²⁹Na in the d5/2–s1/2–d3/2 shell model with a surface delta force, spin 5/2

²⁹Na is modelled as three protons and ten neutrons outside an inert ¹⁶O core, in the finite basis of the orbits 0d5/2, 1s1/2 and 0d3/2 at ε = 0, 0.9 and 5.1 MeV. They interact only through the surface delta force −4πA δ(Ω₁₂), with all radial integrals set to 1 and A = 1.5 MeV for pairs of isospin 0 and 1 MeV for isospin 1. Bound E, the lowest of the 400 levels with spin I = 5/2.

Bounds are rounded outwards (lower ones down, upper ones up). Gaps come from the printed numbers, and each set of other percentages is rounded to sum to 100%, counting any unlisted rest.

Diagonal elements of the interaction V, in MeV:
d5/2–d5/2, J = 0…5: −3.00, −2.44, −0.69, −1.37, −0.29, −2.14
d5/2–s1/2, J = 2, 3: −1.20, −3.00 (T = 0) and −1.20, 0 (T = 1)
d5/2–d3/2, J = 1…4: −5.40, −2.14, −1.11, −2.14 (T = 0) and 0, −0.34, 0, −1.14 (T = 1)
s1/2–s1/2, J = 0, 1: −1.00, −1.50
s1/2–d3/2, J = 1, 2: −3.00, −1.80 (T = 0) and 0, −0.80 (T = 1)
d3/2–d3/2, J = 0…3: −2.00, −1.80, −0.40, −1.80
Between J = 0 pairs in d5/2, s1/2, d3/2, V ≈ [−3.00, −1.73, −2.45; −1.73, −1.00, −1.41; −2.45, −1.41, −2.00].

Average over all determinants of protons (d5/2)³, neutrons (d5/2)⁶ (s1/2)² (d3/2)². Pair counts times means of the unrounded V, isospin 0 then 1, are 10.5·(−1.929) + 25.5·(−0.600) for d5/2–d5/2, 3·(−2.250) + 15·(−0.500) for d5/2–s1/2, 3·(−2.250) + 15·(−0.500) for d5/2–d3/2, 1·(−1.000) for s1/2–s1/2, 4·(−0.500) for s1/2–d3/2 and 1·(−0.667) for d3/2–d3/2. With Σε = 12, this centroid, taken without regard to spin, is −55.72.

H is the sum over 78 pairs of V + (ε₁ + ε₂)/12, whose lowest eigenvalues, with their (J, T), are at least −8.698 (1, 0), −5.716 (0, 1), −5.033 (3, 0) and −4.779 (2, 0). So E ≥ 78·(−8.698) ≥ −678.45. By Sasaki's bound one pair state holds at most (13 − 1)/2 = 6 pairs, so filling the multiplets gives E ≥ 18·(−8.698) + 18·(−5.716) + 42·(−5.033) ≥ −470.84.

Minimizing ⟨H⟩ over two-body density matrices that obey necessary conditions gives a lower bound. Coupled to good angular momentum, the matrix has 63 entries, with ⟨I²⟩ = 35/4 (which fixes the spin only on average) and ⟨T²⟩ ≥ 63/4. D, Q and G require ⟨O†O⟩ ≥ 0 for O = aa, a†a† and a†a, and T1 and T2 require ⟨O†O + OO†⟩ ≥ 0 for a†a†a† and a†a†a, in blocks labelled by the rank and isospin of O. Where a row's optimum clearly violates a block not yet imposed, one is named. The last row gives up isospin averaging, to fix exactly Z = 3 valence protons.
conditions | blocks, largest size | E ≥ | gap | violated eigenvalue | time
D | 10, 5 | −304.08 | 2871% | G(1, 0): −4.2 | 20 ms
DQ | 20, 5 | −229.35 | 1977% | G(1, 0): −3.1 | 30 ms
DG | 22, 8 | −94.23 | 361% | Q(3, 0): −0.12 | 40 ms
DQG | 32, 8 | −90.50 | 316% | T2(1/2, 1/2): −0.28 | 40 ms
+T1 | 45, 22 | −82.34 | 218% | T2(3/2, 1/2): −0.18 | 0.1 s
+T2 | 60, 66 | −73.70 | 115% | – | 0.7 s
+sharp Z | 64, 130 | −65.76 | 20% | – | 10 s
From above, diagonalization (1,395 states, 0.1 s) gives −64.08. So −65.76 ≤ E ≤ −64.08 MeV, with the lower bound from the +sharp Z row, whose own certificate isn't printed. Gaps to that upper bound are shares of 8.36 MeV, the trial state's gain below the centroid.

In the trial state, the DQG certificate's squares make up its gap of 26.42 MeV (G 79%, Q 21%). Of its 12 G blocks, these matter most. Listed, from unrounded values, are the lowest eigenvalue at the DQ optimum, the MeV lost if the block is dropped, its squares' value in the trial state, and the main transitions in its leading square (where that is well determined).
block | eigenvalue | loss | value | transitions
(1, 0) | −3.07 | 18 | 0.55 | 67% d3/2→d5/2, 16% d3/2→d3/2, 11% s1/2→s1/2
(3, 0) | −1.29 | 11 | 2.24 | 31% s1/2→d5/2, 24% d5/2→d5/2, 21% d5/2→s1/2
(2, 0) | −2.56 | 7.2 | 1.45 | 49% d3/2→d5/2, 15% d3/2→s1/2, 12% d5/2→s1/2
(2, 1) | −0.55 | 7.1 | 10.64 | 22% s1/2→d5/2, 19% d3/2→s1/2, 18% d5/2→d5/2
(1, 1) | −1.17 | 1.7 | 5.40 | 37% d3/2→d5/2, 25% d5/2→d3/2, 21% d5/2→d5/2
(0, 0) | −0.73 | 0.16 | 0.36 | –
(4, 0) | −0.49 | 0.014 | 0.12 | 78% d5/2→d5/2, 15% d3/2→d5/2, 7% d5/2→d3/2

The orbits' occupations (uncertified), and the number of pairs in the fullest J = 0 isotriplet:
optimum | d5/2 | s1/2 | d3/2 | pairs
DQ | 7.00 | 2.00 | 4.00 | 18.62
DQG | 6.76 | 2.25 | 3.99 | 1.18
+T1 | 7.05 | 2.43 | 3.52 | 1.29
+T2 | 7.86 | 2.48 | 2.66 | 1.99
diagonalization | 8.13 | 2.42 | 2.45 | 2.01

The lowest level of each of these spins, with the same H, has these two lower bounds and upper bound:
I | DQG | +T2, proton number fixed exactly | E ≤
1/2 | −91.57 | −67.04 | −64.34
3/2 | −91.17 | −66.58 | −64.15
5/2 | −90.50 | −65.76 | −64.08
7/2 | −89.56 | −64.53 | −62.28
9/2 | −88.33 | −62.85 | −61.15
11/2 | −86.82 | −60.67 | −58.17
13/2 | −85.01 | −58.02 | −56.45
These figures can't order I = 3/2, 5/2 or 7/2 against I = 1/2. Above the I = 1/2 level, I = 9/2 lies at 1.49 to 5.89, I = 11/2 lies at 3.67 to 8.87 and I = 13/2 lies at 6.32 to 10.59 MeV.